H in a slab of width 5 and in an electric field of 0.6: a moment bootstrap for the energy, and which identities to add

An electron moves at distance r from a nucleus of charge 1 fixed at the origin. An electric field of 0.6 is parallel to z. A hard wall confines it to −2.5 ≤ z ≤ 2.5. E is the ground-state energy. In atomic units
  H = −∇²/2 + V, with V = 3z/5 − 1/r.
A large variational calculation gives E ≈ −0.691566 (computed). The task is to prove a lower bound without a basis set.

The configurations are |z| ≤ r with −2.5 ≤ z ≤ 2.5. The lowest state is unique and has no nodes, so it is a function of r and z. With Δ = ∇²,
  |∇r|² = 1, |∇z|² = 1, ∇r·∇z = z/r, Δr = 2/r, Δz = 0.

Let ψ be the lowest state, ⟨X⟩ the mean of X with weight |ψ|², and g = ∇ ln ψ. For any function f, ⟨f(H − E)⟩ = 0, which after integrating by parts reads
  ⟨f|g|²/2 + f(V − E) − Δf/4⟩ = 0.
For any vector field Y, integrating by parts gives
  ⟨Y·g + div Y/2⟩ = 0,
where div(h∇v) = ∇h·∇v + hΔv. Here Y and ∇f must stay bounded near the charges, have no jumps, and grow at most like a power, so that no boundary term is left. The bootstrap keeps a few of these identities, forgets that they come from a wave function, and allows any probability distribution of the configuration and of g that satisfies them. The bound is the lowest energy of any allowed distribution. An identity that this distribution already satisfies can't improve it alone. One that it violates may not either, if other distributions tie with it. To prove a bound, add the identities with multipliers, so that f and Y become sums. Completing the square in g gives
  ⟨f(V − E) − Δf/4 + div Y/2 − |Y|²/(2f)⟩ ≤ 0, provided that f ≥ 0.
So if the function in these brackets is nowhere negative with E₀ in place of E, then (E − E₀)⟨f⟩ ≥ 0, and E ≥ E₀. “Proved” means that this was verified rigorously for all configurations by Bernstein subdivision. Proved bounds are rounded down, and the gaps and their percentages come from the bounds and E as printed. Limits are for ε → 0⁺, and a vanishing probability can still add to a mean that is large there. The distributions are rounded, so they meet even the kept identities only to within about 3% of their terms.

Each round scans a list of 28 simple identities for single additions, taking each f with its matching Y. It also looks for groups, by adding all the identities up to some degree and, if they gain, dropping the least useful in turn. It sets aside additions that gain too little, are numerically doubtful, or would bring more than 6 new identities or 17 in all. Of the rest it keeps the one with the largest estimate of ln(old gap/new gap)/(n + 1), even if another has a better bound. Here n is the number of identities added, and the gap is to the computed E. Any other additions shown are picked afterwards, and only if their bounds are worse and don't nearly tie. The tests on the distributions also come afterwards, and play no part in the choice.

Start with (1) and (2):
  (1) f = 1: ⟨|g|²⟩/2 + 3⟨z⟩/5 − ⟨1/r⟩ − E = 0.
  (2) Y = ∇r: ⟨∇r·g⟩ + ⟨1/r⟩ = 0.
With f = 1 and Y = ∇r, E ≥ −2 is proved, which leaves a gap of 1.3 to the computed E.
The allowed distribution with the lowest energy is about this one (computed), which no wave function has:
  probability 1 at r = 2.5, z = −2.5 (at the wall, along −z), with g = −∇r
  probability 0.6ε at r = ε, z = 0 (at the origin, at 90° to +z), with g = −∇r

Round 1. Some of the candidate identities, tested on this distribution with E = −2:
  (3) Y = ∇z: ⟨∇z·g⟩ = 0.
    Here the left side is 1.00.
  (4) f = z: ⟨z|g|²⟩/2 + 3⟨z²⟩/5 − ⟨z/r⟩ − E⟨z⟩ = 0.
    Here the left side is −1.25 + 3.75 + 1.00 − 5.00 ≈ −1.50.
  (5) Y = z∇r: ⟨z∇r·g⟩ + 3⟨z/r⟩/2 = 0.
    Here the left side is 2.50 − 1.50 ≈ 1.00.
  (6) Y = z∇z: ⟨z∇z·g⟩ + 1/2 = 0.
    Here the left side is −2.50 + 0.50 ≈ −2.00.
  (7) f = r: ⟨r|g|²⟩/2 − ⟨1/r⟩/2 − 1 + 3⟨rz⟩/5 − E⟨r⟩ = 0.
    Here the left side is 1.25 − 0.50 − 1.00 − 3.75 + 5.00 ≈ 1.00.
  (8) Y = r∇r: ⟨r∇r·g⟩ + 3/2 = 0.
    Here the left side is −2.50 + 1.50 ≈ −1.00.
Adding identities to those kept so far would give (computed):
  (3), (4), (5) and (6): E ≥ −1.46
  (6): no gain (meaning under about 1% of what is left to gain)
  (3): no gain
  (4) and (5): E ≥ −1.84
  (7) and (8): E ≥ −1.86
Keep (3), (4), (5) and (6). Leaving one of them out would give, for example (computed):
  (3), (4) and (6) alone: E ≥ −1.74
  (3), (4) and (5) alone: E ≥ −1.73
With f = 1 + 0.399z and Y = (1.022 + 0.405z)∇r + (1.01 + 0.4z)∇z, E ≥ −1.47 is proved, which leaves a gap of 0.78.

Round 2. Some of the candidate identities:
  (9) f = rz: ⟨rz|g|²⟩/2 − ⟨z/r⟩ − ⟨z⟩ + 3⟨rz²⟩/5 − E⟨rz⟩ = 0.
  (10) Y = rz∇r: ⟨rz∇r·g⟩ + 2⟨z⟩ = 0.
  (11) f = r²: ⟨r²|g|²⟩/2 − 3/2 − ⟨r⟩ + 3⟨r²z⟩/5 − E⟨r²⟩ = 0.
  (12) Y = r²∇r: ⟨r²∇r·g⟩ + 2⟨r⟩ = 0.
  (13) Y = z²∇r: ⟨z²∇r·g⟩ + 2⟨z²/r⟩ = 0.
Adding identities to those kept so far would give (computed):
  (7) and (8): no gain
  (9) and (10): no gain
  (11) and (12): E ≥ −1.45
  (13): E ≥ −1.07
Keep (13). With f = 1 + 0.383z and Y = (1 + 0.613z + 0.1z²)∇r + (0.89 + 0.36z)∇z, E ≥ −1.08 is proved, which leaves a gap of 0.39.

Round 3. Some of the candidate identities:
  (14) f = z²: ⟨z²|g|²⟩/2 − 1/2 − ⟨z²/r⟩ + 3⟨z³⟩/5 − E⟨z²⟩ = 0.
  (15) Y = z³∇r: ⟨z³∇r·g⟩ + 5⟨z³/r⟩/2 = 0.
  (16) f = z³: ⟨z³|g|²⟩/2 − 3⟨z⟩/2 − ⟨z³/r⟩ + 3⟨z⁴⟩/5 − E⟨z³⟩ = 0.
Adding identities to those kept so far would give (computed):
  (9) and (10): no gain
  (7) and (8): no gain
  (14), (15) and (16): E ≥ −0.85
Keep (14), (15) and (16). Leaving one of them out would give, for example (computed):
  (14) and (15) alone: E ≥ −1.04
  (14) and (16) alone: E ≥ −0.96
With f = 1 + 0.423z + 0.27z² + 0.1z³ and Y = (1.006 + 0.86z + 0.46z² + 0.1z³)∇r + (0.882 + 0.35z)∇z, E ≥ −0.858 is proved, which leaves a gap of 0.17.
One more round was tried, but did not end in a better proved bound.

With 10 identities, the gap is 13% of the first one.